43 particles with the Gaussian core exp(−2r²) in a periodic 2D cell

43 identical classical particles lie in a periodic cell of area 43, which is a 1 : 2 rectangle. They and their images interact by v(r) = exp(−2r²). Enclose e₀, the least value of the energy per particle e.

Bounds, including those on the frustration, are rounded outwards (lower ones down, upper ones up). Gaps come from the printed bounds.

The edges are 4.637, 9.274, and the wave exp(2πik·x) with indices (n₁ n₂) has k² = q/86, where q = 4n₁² + n₂². Take Ewald's split v = s + w with w = v and s = 0, as this Gaussian is wide, and let a hat denote the Fourier transform. Then e = b + ½ Σ s(r) + ½ Σ m ŵ(k). The first sum is over a particle's partners and images, averaged over particles, and the second over k ≠ 0, with m = |Σ exp(2πik·x)|²/1849. The constant is b = [ŵ(0) − w(0)]/2 = 0.285398163. Both sums are nonnegative, so e₀ ≥ 0.2853.

A Bravais lattice fits if its reciprocal basis has integer indices with determinant ±43. The best found are:
basis | q | first three r (partners) | ½ Σ m ŵ | e, at most
(2 −9) (3 8) | 97, 100 | 1.062 (2), 1.078 (2), 1.084 (2) | 0.01584582 | 0.30124399
(1 9) (5 2) | 85, 104 | 0.994 (2), 1.1 (2), 1.146 (2) | 0.01839 | 0.30379
(3 −7) (4 5) | 85, 89 | 0.994 (2), 1.017 (2), 1.312 (2) | 0.021813 | 0.30722
(4 −3) (1 10) | 73, 104 | 0.921 (2), 1.1 (2), 1.316 (2) | 0.0282 | 0.3136
None of 304 numerical descents beats the first.

Following Delsarte and Yudin, move a function g(x) = Σ g_k cos(2πk·x)/43 from the first sum to the second. Both stay nonnegative if g lies below s summed over images and g_k ≥ −ŵ(k), and the bound rises by [g₀ − g(0)]/2. Linear programs find g, and Taylor bounds on boxes prove the inequality. Gaps are relative to the 0.0158 between b and the upper bound. Unused waves have g_k = 0, so their ½ Σ m ŵ is dropped, which is listed for the best trial on the same scale. The relaxed (dual) optimum can give an unused wave an impossible m ≤ −0.002, and the first with k² < 5.5 is named.
q up to | waves | lower bound | gap | dropped | violated | seconds
25 | 42 | no gain | – | 100% | m(3 2) = −0.022 | 0.04
53 | 88 | no gain | – | 100% | m(5 0) = −0.0036 | 0.04
89 | 142 | no gain | – | 100% | m(1 11) = −0.12 | 0.05
185 | 294 | 0.300997 | 1.6% | under 0.1% | m(6 7) = −0.17 | 0.7 (second of two passes)
289 | 454 | 0.30124320 | 0.0050% | under 0.1% | – | 6.4 (second of two passes)
433 | 684 | no gain | – | under 0.1% | – | 22
So 0.30124320 ≤ e₀ ≤ 0.30124399. The smallest gaps also reflect the solver's tolerance, which tightens from row to row.

Some waves of the best certificate, with m averaged over those related by symmetry (uncertified; 0 means zero within the solvers' tolerance):
indices | number | q | k | ŵ | ŵ + g_k | m, relaxed | m, trial
(0 1) | 2 | 1 | 0.108 | 1.48 | 1.33 | 0 | 0
(0 2) | 2 | 4 | 0.216 | 1.25 | 1.11 | 0 | 0
(1 0) | 2 | 4 | 0.216 | 1.25 | 1.11 | 0 | 0
(2 8) | 4 | 80 | 0.964 | 0.0159 | 0.00234 | 0 | 0
(4 4) | 4 | 80 | 0.964 | 0.0159 | 0.0016 | 0 | 0
(0 9) | 2 | 81 | 0.970 | 0.0151 | 0.00200 | 0 | 0
(1 9) | 4 | 85 | 0.994 | 0.0120 | 0.00092 | 0 | 0
(3 7) | 4 | 85 | 0.994 | 0.0120 | 0.00095 | 0 | 0
(4 5) | 4 | 89 | 1.017 | 0.00951 | 1.5×10⁻⁸ | 0 | 0
(2 9) | 4 | 97 | 1.062 | 0.00601 | 0 | 0.50 | 0.50
(0 10) | 2 | 100 | 1.078 | 0.00506 | 1.2×10⁻⁸ | 0 | 0
(3 8) | 4 | 100 | 1.078 | 0.00506 | 0 | 0.50 | 0.50
(4 6) | 4 | 100 | 1.078 | 0.00506 | 3.9×10⁻⁹ | 0 | 0
(5 0) | 2 | 100 | 1.078 | 0.00506 | 5.3×10⁻⁸ | 0 | 0
(5 1) | 4 | 101 | 1.084 | 0.00478 | 0 | 0.50 | 0.50
(1 10) | 4 | 104 | 1.100 | 0.00402 | 2.0×10⁻⁸ | 0 | 0
(5 2) | 4 | 104 | 1.100 | 0.00402 | 6.0×10⁻⁹ | 0 | 0
(5 3) | 4 | 109 | 1.126 | 0.00302 | 6.6×10⁻⁵ | 0 | 0
(4 7) | 4 | 113 | 1.146 | 0.00240 | 0.00072 | 0 | 0
(2 10) | 4 | 116 | 1.161 | 0.00202 | 0.00045 | 0 | 0

The infinite triangular crystal has e = 0.30119394. This cell provably frustrates it, by between 4.92×10⁻⁵ and 5.01×10⁻⁵ per particle.